Twelve quantum particles joined as two 4-cliques linked through 4 particles: bounds from springs

Twelve distinguishable particles of mass 1, except that numbers 1, 2, 3, 10, 11 and 12 have mass 10, move in the two-dimensional continuum at zero total momentum. They are bonded along 1–2, 1–3, 1–4, 2–3, 2–4, 3–4, 4–5, 5–6, 6–7, 7–8, 8–9, 9–10, 9–11, 9–12, 10–11, 10–12, 11–12, and H = Σpᵢ²/2mᵢ + Σ_bonds v(r), with ħ = 1. Bound the ground-state energy E for v = ln r and v = r⁴.

Bounds are rounded outwards (lower ones down, upper ones up), and the constants in their formulas in the safe direction. Percentages come from the printed numbers.

If the kinetic energy is at least Σap², with each p conjugate to its bond, then E is at least the sum of the lowest levels e(a) of ap² + v. The naive split divides each particle's 1/2m equally among its bonds. Any springs kr²/2 on the bonds give a split that wastes nothing: if their ground state has ⟨r²⟩ = D on a bond, then a = kD²/2 and p = Σₗ⟨rₗ·r⟩pₗ/⟨r²⟩ (optimized Hall–Post). In the tables D, a and e are rounded down in turn, and sums count each bond of a row. For k = 1 the normal modes' z = ω² solve (5z − 2)⁴(10z³ − 71z² + 124z − 33)(10z⁴ − 91z³ + 246z² − 179z + 2) = 0, and are 0.0113, 0.323, 0.400, 0.400, 0.400, 0.400, 1.14, 2.26, 3.36, 4.52, 4.58, so Σω = ΣD ≈ 11.9.
bonds | naive a | D | a
1–2, 1–3, 2–3, 10–11, 10–12, 11–12 | 1/60 + 1/60 = 1/30 | 0.31622 | 0.04999
1–4, 2–4, 3–4, 9–10, 9–11, 9–12 | 1/60 + 1/8 = 17/120 | 0.65041 | 0.21151
4–5, 8–9 | 1/8 + 1/4 = 3/8 | 1.16298 | 0.67626
5–6, 7–8 | 1/4 + 1/4 = 1/2 | 1.24768 | 0.77835
6–7 | 1/4 + 1/4 = 1/2 | 1.25616 | 0.78896

For v = ln r, scaling gives e(a) ≥ 0.526508 + (ln a)/2. The best springs obey k ∝ 1/D, solved by iteration (0.1 s) and rounded.
bond | naive e | e at k = 1 | tuned k | D | a | e
1–2 (×6) | −1.1741 | −0.9715 | 1 | 0.34815 | 0.06060 | −0.8753
1–4 (×6) | −0.4507 | −0.2503 | 0.3 | 1.15393 | 0.19973 | −0.2789
4–5 (×2) | 0.0360 | 0.3309 | 0.1 | 3.47095 | 0.60237 | 0.2730
5–6 (×2) | 0.1799 | 0.4012 | 0.081 | 4.31268 | 0.75326 | 0.3848
6–7 | 0.1799 | 0.4079 | 0.078 | 4.45050 | 0.77247 | 0.3974
Summing over bonds gives E ≥ −9.1371 (naive), −5.4587 (k = 1) and −5.2122 (tuned k). Parabolas α + 8.29 kr²/2 that touch v lie above it, so envelope theory gives Σα + Σω ≤ −16.7745 + 5.9061 × √8.29, and E ≤ 0.2306. A Gaussian with variances sD has ⟨H⟩ ≤ 1.4766/s + 8.5 ln s + 1.7022, so E ≤ −4.6755 at s = 0.174. Write it as exp(−ρ²/4s). Any function of this hyperradius ρ sees at most −0.26848∇² + 17 ln ρ − 24.179 in 22 dimensions, the operator that reproduces those terms, so E ≤ −4.7393.
Thus −5.2122 ≤ E ≤ −4.7393. Relative to ⟨T⟩ = 8.5, the three splits fall short by 52%, 8.5% and 5.6%, and the envelope misses by 58%. Tuning the springs closes 34% of the gap left at k = 1.

For v = r⁴, scaling gives e(a) ≥ 2.34482 a^(2/3). The best springs obey k ∝ D, solved by iteration (0.1 s) and rounded.
bond | naive e | e at k = 1 | tuned k | D | a | e
1–2 (×6) | 0.242 | 0.3181 | 0.38 | 0.47271 | 0.04245 | 0.2853
1–4 (×6) | 0.637 | 0.8323 | 0.65 | 0.81799 | 0.21745 | 0.8479
4–5 (×2) | 1.219 | 1.8065 | 0.96 | 1.21367 | 0.70703 | 1.8609
5–6 (×2) | 1.477 | 1.9840 | 1 | 1.25405 | 0.78632 | 1.9976
6–7 | 1.477 | 2.0020 | 1 | 1.25919 | 0.79277 | 2.0085
Summing over bonds gives E ≥ 12.143 (naive), 16.4854 (k = 1) and 16.5247 (tuned k). Parabolas α + 2.94 kr²/2 that touch v lie below it, so envelope theory gives Σα + Σω ≥ −4.454 + 10.365 × √2.94, and E ≥ 13.318. A Gaussian with variances sD has ⟨H⟩ ≤ 2.5914/s + 104.26 s², so E ≤ 16.782 at s = 0.232. Functions of its hyperradius see at most −0.47117∇² + 0.19747 ρ⁴ in 22 dimensions, so E ≤ 16.736.
Thus 16.5247 ≤ E ≤ 16.736. Relative to the best upper bound, the three splits fall short by 27%, 1.5% and 1.3%, and the envelope misses by 20%. Tuning the springs closes 16% of the gap left at k = 1.